Stark shift of 2-thiazoline at 5 kV/cm

Treat 2-thiazoline (SMILES C1=NCCS1), in one puckered conformation, as a rigid rotor with principal axes a, b and c, ignoring nuclear spin and any torsion or inversion (whose tunnelling can average away a component of a real dipole). Its calculated dipole (B3LYP/def2-SVPD) is 0.18 D along the a axis and 1.48 D along the b axis. With no angular momentum about the field, a state is a function of the field's direction n = (x, y, z) in the frame (a, b, c). In GHz, with its rounded rotational constants, a coupling of 0.5034 per D·kV/cm and L = −i n×∇ on the unit sphere,

H = 7.13 L_x² + 4.72 L_y² + 2.97 L_z² − 0.45x − 3.73y.

Bound its lowest eigenvalue E, and how well 5 kV/cm orients the dipole. All claims are about this model, not about experiment.

Bounds, including derived ones and any figure marked "at least", are rounded outwards (lower ones down, upper ones up), and the field term's minimum is rounded down. Gaps and percentages come from the printed bounds.

The field term alone gives E ≥ −3.75705. To use the kinetic energy, take Barta's bound E ≥ min Hψ/ψ with ψ = exp(k·n). The linear part of this local energy is (7.69k_x − 0.45)x + (10.1k_y − 3.73)y, when k_z = 0, and the rest is −7.13(n×k)_x² − 4.72(n×k)_y² − 2.97(n×k)_z². Cancelling the linear part, with k ≈ (0.0585, 0.369, 0), proves E ≥ −0.989. The better choice k = (0.05, 0.32, 0) has

Hψ/ψ ≈ −0.0655x − 0.498y − 0.3041x² + 0.095xy − 0.0074y² − 0.7419z².

Add 0.742(x² + y² + z² − 1), which is zero, and complete the squares:

0.4379(x + 0.1085y − 0.07479)² + 0.7294(y − 0.3365)² + 8.8×10⁻⁵ z² − 0.827.

Done in exact fractions, this gives E ≥ −0.828.

From above, k = (0.056, 0.36, 0) has |⟨n⟩| = coth 2|k| − 1/(2|k|) = 0.234702, with |k| = 0.364330, and energy (0.234702/0.364330)(3.845·0.056² + 5.05·0.36² − 0.45·0.056 − 3.73·0.36). Hence E ≤ −0.4518.

For a convergent ladder, keep the spherical harmonics up to J, and within the rest replace the field term by its minimum, about −3.75705. That lowers H and leaves only shell J + 1 coupled; higher shells lie above 2.97(J + 2)(J + 3) − 3.75705. At J = 0 the coupled levels solve E = −0.45²/[3(3.933 − E)] − 3.73²/[3(6.343 − E)], the rest of shell 1 lies at 8.093, and the bound is the least of all these.

J | lower | Ritz (upper) | gap/|E| | time
0 | −0.68 | 0 | 150% | 4 ms
1 | −0.4543 | −0.4479 | 1.4% | 4 ms
2 | −0.453376 | −0.453361 | 0.0033% | 5 ms
3 | −0.45337478 | −0.45337476 | 4.4×10⁻⁶% | 7 ms

So the exponentials miss E by 83% from below and 0.35% from above, and the ladder passes them at J = 0 and J = 2. Second-order perturbation theory, −(0.45²/7.69 + 3.73²/10.1)/3 = −0.4679, is too low by at least 0.014. Harmonic libration about the field, with quanta 4.724 and 7.302, gives half their sum less 3.75705, or 2.256, too high by at least 2.7. Taken alone, the dipole along a gives [−0.0087704, −0.0087703] and the dipole along b gives [−0.44521, −0.44520]; their sum is too low by at least 0.00059.

E is concave in the field, and its slope against the relative field is −√(0.45² + 3.73²)⟨cos⟩, for the angle between dipole and field. At 4.95 and 5.05 kV/cm it is at least −0.444619 and −0.46221, against at most −0.453374 midway. So (−0.444619 + 0.453374)/0.01 ≤ √(0.45² + 3.73²)⟨cos⟩ ≤ (−0.453374 + 0.46221)/0.01, and for 2-thiazoline ⟨cos⟩ lies in [0.2330, 0.2352]. The last Ritz state has ⟨n⟩ = (0.036, 0.231, 0), uncertified, for a dipole along (0.12, 0.993, 0). The next eigenvalue of this H, 7.69 above E without a field, lies in [7.521176, 7.521178] by the last row's matrices, which is 7.97455 to 7.97456 above it.

Gaps and ratios use the printed bounds unless stated. Intermediate decimals and uncertified values are each rounded from full precision. The comparisons with E use the table's best bounds, which are tighter than the worked exponentials'.